Bounds on ground-state correlations in the symmetric periodic Anderson model on the square lattice at n = 2

Spin-½ electrons move on an infinite two-dimensional lattice. Each site i also has a second orbital, labelled i′. The bond vectors, in the lattice basis, are (1,0), (0,1). Each site has four bonds.

  H = −Σ_bonds t T_ij + Σ_sites [(U₂/2) q_i′² − v T_ii′],

with T_ij = Σ_σ (c†_iσ c_jσ + h.c.) and q_i = n_i − 1. Here t = 1, U₂ = 6 and v = 1. There are n = 2 electrons per site, and e is the ground-state energy per site. What can be proved about ⟨q(00′)²⟩ and ⟨T(00,00′)⟩ and about other local means, in any ground state averaged over the translations and point symmetries of H? Sites are named by position, so 10 is the site at (1,0).

Bounds and proved ranges are rounded outwards (lower ends down, upper ends up). Percentages and ratios come from the printed numbers.

Averaging also over spin rotations and the particle–hole symmetry changes none of the means bounded here. The state's expectation values (moments) have the given density, and obey four more kinds of constraint. Minimizing and maximizing a mean over all symmetric moments that do so is a semidefinite program, whose dual certifies the range.

Positivity: ⟨O†O⟩ ≥ 0 for every O on one bond, and for all linear combinations of the following. Operators are taken from windows: those of radius 0 and 1, counted in bonds, around the sites 00 01 hold 2 and 8 sites. The largest supplies c_i; on-site c†cc. That of radius 0 supplies S_i; {n_i, n_i², S_i S_i′, c†_i c_i′}; c_i c_i; c†_i c_j; c_i c_j; q_i c_j; S_i c_j; c†_i c_j c_j; S_i S_j; S_i b_j. Here a pair i, j is a bond; b_iσ = (2n_i,−σ − 1)c_iσ; S is the spin. Adjoints and all spin components are included, and an index may be primed. These involve 742 moments and give e ≥ −2.243.

Energy: a ground state lies below every trial state. Uncorrelated sites, filled at random so as to minimize just the on-site terms, have energy −1. A Hartree–Fock state in a doubled cell (local spins up to 0.46 per orbital, hardly any net spin) gives e ≤ −1.910. Separate strips holding 4/5 of the bonds, in matrix-product states of bond dimension 50, give e ≤ −1.743. So the moments' energy is held below −1.910.

Stationarity: ⟨[H, O]⟩ = 0 for every number-conserving O. A search among O of low degree gave 19 independent equations with no new moments. Examples follow. We write P_ij = c†_i↑ c†_i↓ c_j↓ c_j↑ + h.c., X_ij = Σ_σ (c†_iσ c_jσ + h.c.)(n_i,−σ − ½), Y_ij = Σ_σ (c†_iσ c_jσ + h.c.)(n_i,−σ − n_j,−σ)², S_ij = ½ c†_i σ c_j + h.c. (σ being the Pauli matrices) and R_kij = c†_k↑ c†_k↓ (c_i↓ c_j↑ + c_j↓ c_i↑) + h.c.
O = Σ_σ (n_i,−σ − ½) c†_iσ c_jσ − h.c., with i = 00′, j = 00, gives after merging equivalent terms
  −1 + 2⟨q(00′)²⟩ + 1.5⟨T(00,00′)⟩ − ⟨q(00) q(00′)⟩ + 4⟨S(00)·S(00′)⟩ + 2⟨P(00,00′)⟩ + 4⟨X(00′,01)⟩ = 0.
Without stationarity, the moments found at the lowest and highest ⟨q(00′)²⟩ make it −1.10 and 1.40.
O = Σ_σ (n_i,−σ − ½) c†_iσ c_jσ − h.c., with i = 00, j = 00′, gives after merging equivalent terms
  −1 + 2⟨q(00)²⟩ − 1.5⟨T(00,00′)⟩ − ⟨q(00) q(00′)⟩ + 4⟨S(00)·S(00′)⟩ + 2⟨P(00,00′)⟩ + 3⟨Y(00,00′)⟩ − 2⟨q(00) T(00′,01)⟩ + 8⟨S(00)·S(00′,01)⟩ + 4⟨R(00,00′,01)⟩ = 0.
Without stationarity, the moments found at the lowest and highest ⟨q(00′)²⟩ make it −0.15 and 0.67.
O = Σ_σ (n_i,−σ − ½) c†_iσ c_jσ − h.c., with i = 20, j = 10, gives after merging equivalent terms
  −1 + 2⟨q(10)²⟩ − ⟨q(10) q(20)⟩ + 4⟨S(10)·S(20)⟩ + 2⟨P(10,20)⟩ + ⟨X(10,20′)⟩ + 2⟨X(10,21)⟩ + ⟨X(00,20)⟩ − 0.5⟨q(20) T(10,20′)⟩ + 2⟨S(20)·S(10,20′)⟩ + ⟨R(20,10,20′)⟩ − ⟨q(20) T(10,21)⟩ + 4⟨S(20)·S(10,21)⟩ + 2⟨R(20,10,21)⟩ − 0.5⟨q(20) T(10,30)⟩ + 2⟨S(20)·S(10,30)⟩ + ⟨R(20,10,30)⟩ = 0.
Without stationarity, the moments found at the lowest and highest ⟨q(00′)²⟩ make it −0.16 and 0.01.

Stability: the state is a ground state of H − μN for some chemical potential μ, so ⟨O†[H − μN, O]⟩ ≥ 0. This is imposed for linear combinations of one-site operators from the window of radius 0. Particle–hole symmetry allows μ = 0, so they may add or remove particles. For Hermitian O it is the sum rule ⟨[O, [H, O]]⟩ ≥ 0:
  O = q(00′) gives ⟨T(00,00′)⟩ ≥ 0;
  O = q(00) gives ⟨T(00,00′)⟩ + 4⟨T(00,01)⟩ ≥ 0.

The table has the proved ranges as constraints are added, and then as some are weakened again.
constraints | ⟨q(00′)²⟩ | ⟨T(00,00′)⟩ | seconds
single bonds and energy | 0.000 to 0.830 | −0.955 to 1.869 | 0.8
positivity and energy | 0.000 to 0.281 | −0.082 to 1.410 | 3
+ stationarity | 0.014 to 0.188 | 0.160 to 1.183 | 4
+ stability | 0.040 to 0.159 | 0.410 to 1.180 | 5
no energy ceiling | 0.040 to 0.189 | 0.410 to 1.349 | 5
no energy ceiling and no stability | 0.000 to 1.000 | −1.437 to 1.437 | 4
For ⟨q(00′)²⟩, stationarity narrows the range by 38%, and stability then narrows it by 32%. With no ceiling it is 1.3 times as wide, and there stability cuts 85% of the range. For ⟨T(00,00′)⟩, stationarity narrows the range by 31%, and stability then narrows it by 25%. With no ceiling it is 1.2 times as wide, and there stability cuts 67% of the range.

With all constraints, the proved ranges are these, beside uncertified values.
mean | bonds apart | proved range | best trial state
⟨q(00′)²⟩ | 0 | 0.040 to 0.159 | 0.082
⟨q(00)²⟩ | 0 | 0.301 to 0.689 | 0.465
⟨T(00,00′)⟩ | 0 | 0.410 to 1.180 | 0.642
⟨T(00,01)⟩ | 1 | 0.593 to 0.954 | 0.758
⟨T(00′,01′)⟩ | 1 | −0.292 to 0.197 | −0.054
⟨S(00)·S(00′)⟩ | 0 | −0.386 to 0.002 | −0.099
⟨S(00)·S(01)⟩ | 1 | −0.280 to 0.049 | −0.071
⟨S(00′)·S(01′)⟩ | 1 | −0.659 to 0.230 | −0.209
⟨q(00) q(00′)⟩ | 0 | −0.125 to −0.005 | −0.052
⟨q(00) q(01)⟩ | 1 | −0.435 to 0.243 | −0.072
⟨q(00′) q(01′)⟩ | 1 | −0.018 to 0.017 | −0.0004
⟨P(00,00′)⟩ | 0 | 0.005 to 0.123 | 0.052
⟨P(00′,01′)⟩ | 1 | −0.016 to 0.017 | 0.0004
⟨P(00,01)⟩ | 1 | −0.221 to 0.371 | 0.072

The sign of the spin correlation is left open for ⟨S(00)·S(00′)⟩, ⟨S(00)·S(01)⟩ and ⟨S(00′)·S(01′)⟩. The ranges prove, for instance, ⟨q(00)²⟩ > ⟨q(00′)²⟩. The energy itself is known to 37% of the 0.910 gained over the uncorrelated sites: −2.243 ≤ e ≤ −1.910.